A quantum dot of twelve unit cubes in three layers

Layer 1:
A · ·
B · ·
C D E

Layer 2:
F · ·
G · ·
H I ·

Layer 3:
· · ·
J · ·
K L ·

Layers are stacked along z, with x to the right and y up the page. Bound the lowest eigenvalue λ of the continuum −∇² in the union of A to L, with ψ = 0 on its surface. Which shared faces matter most to the lower bound?

Bounds are rounded outwards (lower ones down, upper ones up). Gaps and losses come from the printed bounds.

Enlarging the dot lowers λ, so the enclosing 3×3×3 box gives λ ≥ π²(1/9 + 1/9 + 1/9) ≥ 3.289. The ball of the same volume 12, with a radius just under 1.4203, lies lower too (Faber–Krahn), so λ ≥ π²/1.4203² ≥ 4.892. Along a wall-to-wall chord of length ℓ, the kinetic energy is at least π²/ℓ² per unit probability. Summed over the axis-parallel chords through a point, 1/ℓ² is 1/9 + 1/9 + 1/9 = 1/3 in C; 1/9 + 1/9 + 1/4 = 17/36 in H; 1/9 + 1/4 + 1/4 = 11/18 in K; 1/9 + 1/9 + 1 = 11/9 in B, D and G; 1/9 + 1/4 + 1 = 49/36 in A, F, I, J and L; 1/9 + 1 + 1 = 19/9 in E. So λ ≥ π²/3 ≥ 3.289.

A plane section, which costs at least its own lowest level (certified separately), can replace two of the chords. Each cube then pays for its section and for the chord normal to it.

normal | sections and their lower bounds | a cheapest cube | λ ≥
x | ABCFGHJK 2.72; DIL 10.96; E 19.73 | C: 2.72 + π²/9 | 3.81
y | CDEHIKL 3.47; BGJ 10.96; AF 12.33 | C: 3.47 + π²/9 | 4.56
z | ABCDE 9.18; FGHI 9.35; JKL 9.58 | B: 9.18 + π²/9 | 10.27

The inscribed 1×3×2 box ABCFGH gives λ ≤ 49π²/36 ≤ 13.44. A better trial state mixes the normalized ground states of three boxes, each extended by zero: u₁ on ABCFGH (1×3×2, level 13.44), u₂ on BCGHJK (1×2×3, level 13.44) and u₃ on CDHIKL (2×1×3, level 13.44). Where they overlap, (∫uᵢuⱼ, ∫∇uᵢ·∇uⱼ) is (0.656, 7.92) for u₁u₂; (0.174, 0.812) for u₁u₃; (0.360, 2.18) for u₂u₃. These are rounded to the safe side, and ψ = 4u₁ + 9u₂ + 10u₃ has ∫ψ² ≥ 322.952 and ∫|∇ψ|² ≤ 3675.28, so λ ≤ 11.39.

Hersch's method gives each shared face its own number p, and adds p∫ψ² over that face to the energy on one side and −p∫ψ² on the other, which changes nothing in total. Each cube then separates into intervals with these Robin coefficients at their ends (∞ at walls), and λ is at least the lowest cube's level. The table gives each interval's two coefficients and its ground state, with rounded constants and coordinates measured within the cube, and adds up the exact levels, each rounded down.

cube | x ends: ground state | y | z | level ≥
A | (∞, ∞): sin(πx) | (−1.4, ∞): sinh(1.14(1−y)) | (∞, −0.5): sin(1.17z) | 9.86 − 1.31 + 1.35 = 9.90
B | (∞, ∞): sin(πx) | (−1.1, 1.4): sinh(1.07(1−y) + 1.0) | (∞, −0.6): sin(1.05z) | 9.86 − 1.14 + 1.10 = 9.82
C | (∞, 1.2): sin(2.09x) | (∞, 1.1): sin(2.06y) | (∞, −0.5): sin(1.17z) | 4.37 + 4.24 + 1.35 = 9.96
D | (−1.2, 3.1): sinh(1.07(1−x) + 0.36) | (∞, ∞): sin(πy) | (∞, −0.5): sin(1.17z) | −1.15 + 9.86 + 1.35 = 10.06
E | (−3.1, ∞): sinh(3.09(1−x)) | (∞, ∞): sin(πy) | (∞, ∞): sin(πz) | −9.54 + 9.86 + 9.86 = 10.18
F | (∞, ∞): sin(πx) | (−1.9, ∞): sinh(1.80(1−y)) | (0.5, ∞): sin(1.84(1−z)) | 9.86 − 3.24 + 3.37 = 9.99
G | (∞, ∞): sin(πx) | (−1.2, 1.9): sinh(1.14(1−y) + 0.69) | (0.6, 0.9): cos(1.15z − 0.48) | 9.86 − 1.31 + 1.31 = 9.86
H | (∞, 1.3): sin(2.12x) | (∞, 1.2): sin(2.09y) | (0.5, 0.6): cos(1.00z − 0.46) | 4.49 + 4.37 + 1.00 = 9.86
I | (−1.3, ∞): sinh(0.978(1−x)) | (∞, ∞): sin(πy) | (0.5, 0.6): cos(1.00z − 0.46) | −0.96 + 9.86 + 1.00 = 9.90
J | (∞, ∞): sin(πx) | (−1.1, ∞): sinh(0.553(1−y)) | (−0.9, ∞): sin(0.542(1−z)) | 9.86 − 0.31 + 0.29 = 9.84
K | (∞, 1.3): sin(2.12x) | (∞, 1.1): sin(2.06y) | (−0.6, ∞): sin(1.05(1−z)) | 4.49 + 4.24 + 1.10 = 9.83
L | (−1.3, ∞): sinh(0.978(1−x)) | (∞, ∞): sin(πy) | (−0.6, ∞): sin(1.05(1−z)) | −0.96 + 9.86 + 1.10 = 10.00

Hence λ ≥ 9.82, set by B, which falls short of the planes' 10.27. Subdividing tightens this. Each row below uses the optimal p on its grid for the lower bound, and Rayleigh–Ritz with piecewise triquadratic functions for the upper one. Graded parts grow as 1:3:5 from both ends.

parts per side | numbers p | functions | lower | upper | gap/upper | time
1 | 16 | 33 | 9.90 | 10.86 | 8.8% | 9 ms
2 equal | 208 | 483 | 10.11 | 10.70 | 5.5% | 30 ms
4 equal | 1984 | 4935 | 10.35 | 10.63 | 2.6% | 0.4 s
4 graded | 1984 | 4935 | 10.41 | 10.61 | 1.9% | 0.4 s
6 graded | 7056 | 17963 | 10.499 | 10.596 | 0.92% | 3.0 s

The undivided cubes give 9.907 with optimal p. Here one face at a time is held at p = 0, a plain Neumann cut, and the others are re-optimized.

face | size of its best p | λ ≥ | loss
H–I | 1.30 | 9.207 | 0.700
G–H | 1.16 | 9.268 | 0.639
C–D | 1.29 | 9.676 | 0.231
K–L | 1.32 | 9.681 | 0.226
B–C | 1.12 | 9.713 | 0.194
J–K | 1.17 | 9.713 | 0.194
H–K | 0.63 | 9.774 | 0.133
C–H | 0.58 | 9.784 | 0.123
F–G | 1.95 | 9.810 | 0.097
G–J | 0.80 | 9.834 | 0.073
B–G | 0.55 | 9.862 | 0.045
D–E | 3.15 | 9.873 | 0.034
I–L | 0.61 | 9.874 | 0.033
D–I | 0.46 | 9.884 | 0.023

No other face costs more than the last row. The largest p, 3.15 at D–E, isn't the most needed: its two cubes hold 3.8% of the best trial state, and those of H–I hold 45%.